Spectral gap of a quantum graph with nine vertices and 13 wires

The wires are BC, CE, EF, GH of length 1; DG, FH, HI of length 2; AB, AD, AE, BG, CF, DE of length 4. The Hamiltonian is −d²/dx², with ψ continuous and outgoing slopes that add up to zero at each vertex, so λ₁ = 0. Bound the gap λ₂. How far does it fall when a wire is cut at its midpoint?

Bounds are rounded outwards (lower ones down, upper ones up). Percentages and ratios come from the printed bounds.

Cutting HI disconnects the graph, so rearrangement compares it only with an interval of the same length 34 (Nicaise): λ₂ ≥ π²/1156 ≥ 0.00853.

From above, take ψ linear on each wire, with A = −8, B = −1, C = 0, D = 0, E = 0, F = 3, G = 5, H = 7, I = 10.

wire | ℓ | ∫ψ′² | ∫ψ | ∫ψ²
AB | 4 | 49/4 | −18 | 292/3
AD | 4 | 16 | −16 | 256/3
AE | 4 | 16 | −16 | 256/3
BC | 1 | 1 | −1/2 | 1/3
BG | 4 | 9 | 8 | 28
CE | 1 | 0 | 0 | 0
CF | 4 | 9/4 | 6 | 12
DE | 4 | 0 | 0 | 0
DG | 2 | 25/2 | 5 | 50/3
EF | 1 | 9 | 3/2 | 3
FH | 2 | 8 | 10 | 158/3
GH | 1 | 4 | 6 | 109/3
HI | 2 | 9/2 | 17 | 146
all | 34 | 189/2 | 3 | 563

With its mean removed, λ₂ ≤ (189/2)/(563 − 3²/34) = 3213/19133 ≤ 0.1680.

On all such functions, ∫ψ′² − 0.15∫ψ² has the diagonal (0.15, 1.05, 1.95, 0.5, 2, 1.4, 1.4, 1.75, 0.4) and the off-diagonals −1.025 for ℓ = 1, −0.55 for ℓ = 2 and −0.35 for ℓ = 4. Of its pivots 0.150, 0.233, −2.55, 1.87, 3.42, 1.00, 1.22, 0.936, 0.077, one is negative, so these functions' gap exceeds 0.15. The rest of a general ψ vanishes at the vertices, adds its energy without a cross term, and costs at least π²/16. By Cauchy–Schwarz, 1/λ₂ ≤ 1/0.15 + 16/π², so λ₂ ≥ 0.1206. Dividing the wires into equal elements, the same two arguments give:

length | nodes | lower | upper | width/upper | time
1 | 30 | 0.1475 | 0.1499 | 1.6% | 5 ms
1/2 | 64 | 0.14786 | 0.14843 | 0.38% | 3 ms
1/4 | 132 | 0.14794 | 0.14809 | 0.10% | 10 ms
1/8 | 268 | 0.147961 | 0.147996 | 0.024% | 50 ms

On a wire of length ℓ, a solution of energy k² is fixed by its end values, which allows an exact count. The number of levels below k² is Σ⌊kℓ/π⌋ plus the number of negative Gaussian pivots of the vertex matrix with diagonal Σ cot kℓ and off-diagonals −1/sin kℓ.

Here every kℓ is below π, so only the pivots count.

k | pivots, A to I | count
0.38466 | 0.097, −7.84, 5.88, 2.34, 6.79, 1.89, 2.91, 2.00, 7.6×10⁻⁵ | 1
0.38467 | 0.096, −7.85, 5.88, 2.33, 6.79, 1.89, 2.91, 2.00, −7.4×10⁻⁵ | 2

The count alone gives 0.1479633 ≤ λ₂ ≤ 0.1479711, and its lower bound is 17 times the first one.

A cut only removes a constraint, so it cannot raise λ₂. The same count is repeated for each wire that lies on a loop.

cut | trial ψ at its vertices | new λ₂ ≥ | new λ₂ ≤ | change of midpoint
AD | −8, 0 | 0.083152 | 0.083153 | −44%
AE | −8, 0 | 0.090692 | 0.090693 | −39%
AB | −8, −1 | 0.090326 | 0.090327 | −39%
BG | −1, 5 | 0.098499 | 0.098501 | −33%
DG | 0, 5 | 0.077339 | 0.077341 | −48%
FH | 3, 7 | 0.080667 | 0.080669 | −45%
CF | 0, 3 | 0.13992 | 0.13993 | −5.4%
EF | 0, 3 | 0.10183 | 0.10184 | −31%
GH | 5, 7 | 0.077716 | 0.077717 | −47%
BC | −1, 0 | 0.093255 | 0.093256 | −37%
CE | 0, 0 | 0.14021 | 0.14022 | −5.2%
DE | 0, 0 | 0.11077 | 0.11078 | −25%

Among these, the largest fall is 48%, for DG.